12 repelling beads joined by 14 springs

Classical beads a to l move in three dimensions. Each of the springs ab, bc, bj, cd, cj, de, ef, fg, fk, gh, gk, hi, ij, kl has the energy r²/2, and each of the 66 pairs of beads adds 1/r, r being their distance. Springs can cross. Enclose the lowest energy E₀.

Bounds are rounded outwards (lower ones down, upper ones up), the best c down, and energies in other dimensions up. Gaps come from the printed bounds.

For any w > 0, 1/r ≥ m(w) − wr²/2 with m = (3/2)w^(1/3), and equality at w = 1/r³. Giving each pair a weight w leaves Σ m(w) plus a quadratic form in the positions, with the matrix Ω = L − L(w), where L is the springs' graph Laplacian and L(w) that of the weights. So Ω ⪰ 0 proves E₀ ≥ Σ m(w).

Equal weights. The degrees are 1, 3, 3, 2, 2, 3, 3, 2, 2, 3, 3, 1, and det(λ − L) = λ(λ − 2)(λ² − 5λ + 3)²(λ² − 7λ + 11)(λ⁴ − 9λ³ + 25λ² − 22λ + 4). Its lowest nonzero root, 0.2434, must cover the eigenvalue 12w of L(w), so w = 0.02028 (rounded down) and E₀ ≥ 26.99.

Paths. There are 14, 16, 16, 12, 5, 2, 1 pairs at graph distances D = 1, 2, 3, 4, 5, 6, 7. Try w = c/D³. By Cauchy–Schwarz a pair's r² is at most D times the sum of r² along a shortest path, so it loads each spring there by c/D², shared equally among such paths. The loads, divided by c, are
cd ef gh ij: 1 + 3/4 + 5/9 + 5/16 + (5/2)/25 + 1/36 + (1/2)/49 = 2.756
de hi: 1 + 2/4 + 5/9 + 6/16 + (5/2)/25 + 1/36 + (1/2)/49 = 2.5685
ab kl: 1 + 2/4 + 2/9 + 2/16 + 2/25 + 1/36 + 1/49 = 1.9754
cj fg: 1 + 2/4 + 3/9 + 2/16 = 1.9583
bc bj fk gk: 1 + 2/4 + 2/9 + 2/16 + (3/2)/25 + 1/36 + (1/2)/49 = 1.9452
Loads up to 1 keep Ω ⪰ 0, so c ≈ 0.3628. The unrounded c gives m ≈ 1.0699, 0.5349, 0.3566, 0.2675, 0.2140, 0.1783, 0.1528 and E₀ ≥ 34.03. Testing Ω directly allows c = 0.4422, for 36.35.

Free weights. E is convex in the Gram matrix of the beads, so its minimum in 11 dimensions is easy to find, and its unrounded distances give the best w, here rounded down.
pairs | D | r | w | m
ab kl | 1 | 1.250 | 0.512 | 1.2000
bc bj fk gk | 1 | 1.253 | 0.508 | 1.1969
cd ef gh ij | 1 | 1.484 | 0.305 | 1.0097
cj fg | 1 | 1.206 | 0.569 | 1.2430
de hi | 1 | 1.415 | 0.353 | 1.0601
ac aj fl gl | 2 | 2.424 | 0.0702 | 0.6188
bd bi ek hk | 2 | 2.734 | 0.0489 | 0.5485
ce df gi hj | 2 | 2.770 | 0.047 | 0.5413
ci dj eg fh | 2 | 2.383 | 0.0738 | 0.6292
ad ai el hl | 3 | 3.852 | 0.0174 | 0.3887
be bh dk ik | 3 | 4.006 | 0.0155 | 0.3740
cf gj | 3 | 3.866 | 0.0173 | 0.3879
ch dg ej fi | 3 | 3.339 | 0.0268 | 0.4489
di eh | 3 | 2.881 | 0.0417 | 0.5202
ae ah dl il | 4 | 5.192 | 0.00714 | 0.2888
bf bg ck jk | 4 | 5.000 | 0.008 | 0.3000
cg fj | 4 | 4.049 | 0.015 | 0.3699
dh ei | 4 | 3.210 | 0.0302 | 0.4671
af ag cl jl | 5 | 6.242 | 0.00411 | 0.2403
bk | 5 | 6.061 | 0.00449 | 0.2475
ak bl | 6 | 7.311 | 0.00255 | 0.2049
al | 7 | 8.561 | 0.00159 | 0.1751
Ω has the diagonal 0.286, 1.32, 1.356, 1.034, 1.034, 1.356, 1.356, 1.034, 1.034, 1.356, 1.32, 0.286, and exact elimination finds only the positive pivots 0.286, 0.488, 1.05, 0.632, 0.436, 0.413, 1.14, 0.607, 0.02, 0.01, 0.02. So E₀ ≥ 37.669. Weights of 14 digits (0.01 s) give 37.689064, and with the best of 150 descents in 3D,
37.689064 ≤ E₀ ≤ 37.689065.

Relative to the upper bound, the gap is 28% with equal weights, 9.7% with paths, 3.6% with the best c and under 0.0001% with free weights. The relaxed optimum spans 2 dimensions (numerically), with Σx² = 72.0, 9.76 along its principal axes. In a ground state the form ½ Σ Ω_ij x_i·x_j of the 14-digit weights can't exceed their gap, 1×10⁻⁶. Past its lowest 3, the eigenvalues of that Ω exceed 0.099, so the squared distances from a plane sum to at most 3×10⁻⁵. In 1D the best found is 57.375.